Bazley's bounds for two particles on a 3-sphere, with dipolar repulsion

Two spin-½ fermions on the surface of a 3-sphere in ℝ⁴ have H = −½(∇₁² + ∇₂²) + V, with V = 3/r³ along the chord r, for unit radius. E is the lowest level of symmetry ³P°, whose states are functions of r times z₁ − z₂.

Bounds are rounded outwards (lower ones down, upper ones up). Gaps come from the printed numbers.

Write the state as f(r) times the free state with orbital momenta 0 and 1. On f, H = 3/2 + K + V, and means ⟨…⟩ have the weight r⁴(4 − r²)^(1/2) on [0, 2]. Here Krᵏ = ¼k(k + 6) rᵏ − k(k + 3) rᵏ⁻², so Kr² = −10 + 4r² and Kr⁴ = −28r² + 10r⁴. ⟨Krᵏ⟩ = 0 and ⟨r⟩ = μ = (512/105)/π ≈ 1.552140 give ⟨r⁻³⟩ = (35/128)μ, ⟨r⁻¹⟩ = (7/16)μ, ⟨r²⟩ = 5/2, ⟨r³⟩ = (8/3)μ, ⟨r⁴⟩ = 7, ⟨r⁵⟩ = (256/33)μ, ⟨r⁶⟩ = 21, ⟨r⁷⟩ = (10240/429)μ, ⟨r⁸⟩ = 66, ⟨r⁹⟩ = (32768/429)μ and ⟨r¹¹⟩ = (1835008/7293)μ.

K has eigenfunctions f₀ = 1, f₁ = 1 − (2/5)r² and f₂ = 1 − r² + (3/14)r⁴, at 0, 4 and 10, and ⟨f₁²⟩ = ⟨1 − (4/5)r² + (4/25)r⁴⟩ = 1 − 2 + 28/25 = 3/25 and ⟨f₂²⟩ = ⟨1 − 2r² + (10/7)r⁴ − (3/7)r⁶ + (9/196)r⁸⟩ = 1 − 5 + 10 − 9 + 297/98 = 3/98. If P projects on the first n, Schwarz's inequality gives Bazley's V ≥ P(PV⁻¹P)⁻¹P. K plus this smaller operator is an n × n matrix with all other levels untouched, so its levels are lower bounds. V⁻¹ = r³/3 needs
⟨f₀|r³|f₀⟩ = ⟨r³⟩ = (8/3)μ
⟨f₀|r³|f₁⟩ = ⟨r³ − (2/5)r⁵⟩ = (8/3)μ − (512/165)μ = −(24/55)μ
⟨f₁|r³|f₁⟩ = ⟨r³ − (4/5)r⁵ + (4/25)r⁷⟩ = (8/3)μ − (1024/165)μ + (8192/2145)μ = (40/143)μ
⟨f₀|r³|f₂⟩ = ⟨r³ − r⁵ + (3/14)r⁷⟩ = (8/3)μ − (256/33)μ + (5120/1001)μ = (24/1001)μ
⟨f₁|r³|f₂⟩ = ⟨r³ − (7/5)r⁵ + (43/70)r⁷ − (3/35)r⁹⟩ = (8/3)μ − (1792/165)μ + (44032/3003)μ − (32768/5005)μ = −(56/715)μ
⟨f₂|r³|f₂⟩ = ⟨r³ − 2r⁵ + (10/7)r⁷ − (3/7)r⁹ + (9/196)r¹¹⟩ = (8/3)μ − (512/33)μ + (102400/3003)μ − (32768/1001)μ + (196608/17017)μ = (168/2431)μ.
Normalized, V⁻¹ ≈ [[1.380, −0.6517, 0.07090], [−0.6517, 1.206, −0.6686], [0.07090, −0.6686, 1.168]], which is inverted before rounding.
n = 1 gives the level 3/((8/3)μ) ≈ 0.725 < 4, so E − 3/2 ≥ 0.724.
For n = 2, inverting and adding K gives [[0.973, 0.526], [0.526, 5.113]], with lowest eigenvalue 3.043 − √(2.07² + 0.526²) ≈ 0.907 < 10, so E − 3/2 ≥ 0.907.
For n = 3, inverting and adding K gives [[1.0849, 0.8054, 0.3951], [0.8054, 5.8124, 0.9886], [0.3951, 0.9886, 11.3981]], with lowest eigenvalue 0.946 < 18, so E − 3/2 ≥ 0.946.

From above, ⟨1/r³ − (2/5)/r⟩ = (35/128)μ − (7/40)μ = (63/640)μ and ⟨1/r³ − (4/5)/r + (4/25)r⟩ = (35/128)μ − (7/20)μ + (4/25)μ = (267/3200)μ give the Ritz matrix [[1.273, 1.323], [1.323, 7.238]], with lowest eigenvalue 4.2555 − √(2.9825² + 1.323²) ≈ 0.993. Here are the bounds on E − 3/2, with gaps relative to V's shift of this level, about 0.961.
n | lower | upper | gap
1 | 0.724 | 1.274 | 57%
2 | 0.907 | 0.993 | 8.9%
4 | 0.9565 | 0.9632 | 0.70%
8 | 0.96121 | 0.96133 | 0.012%
16 | 0.9613078 | 0.9613093 | 0.00016%
32 | 0.961308229 | 0.961308267 | 4.0×10⁻⁶%
Altogether 2.461308229 ≤ E ≤ 2.461308267.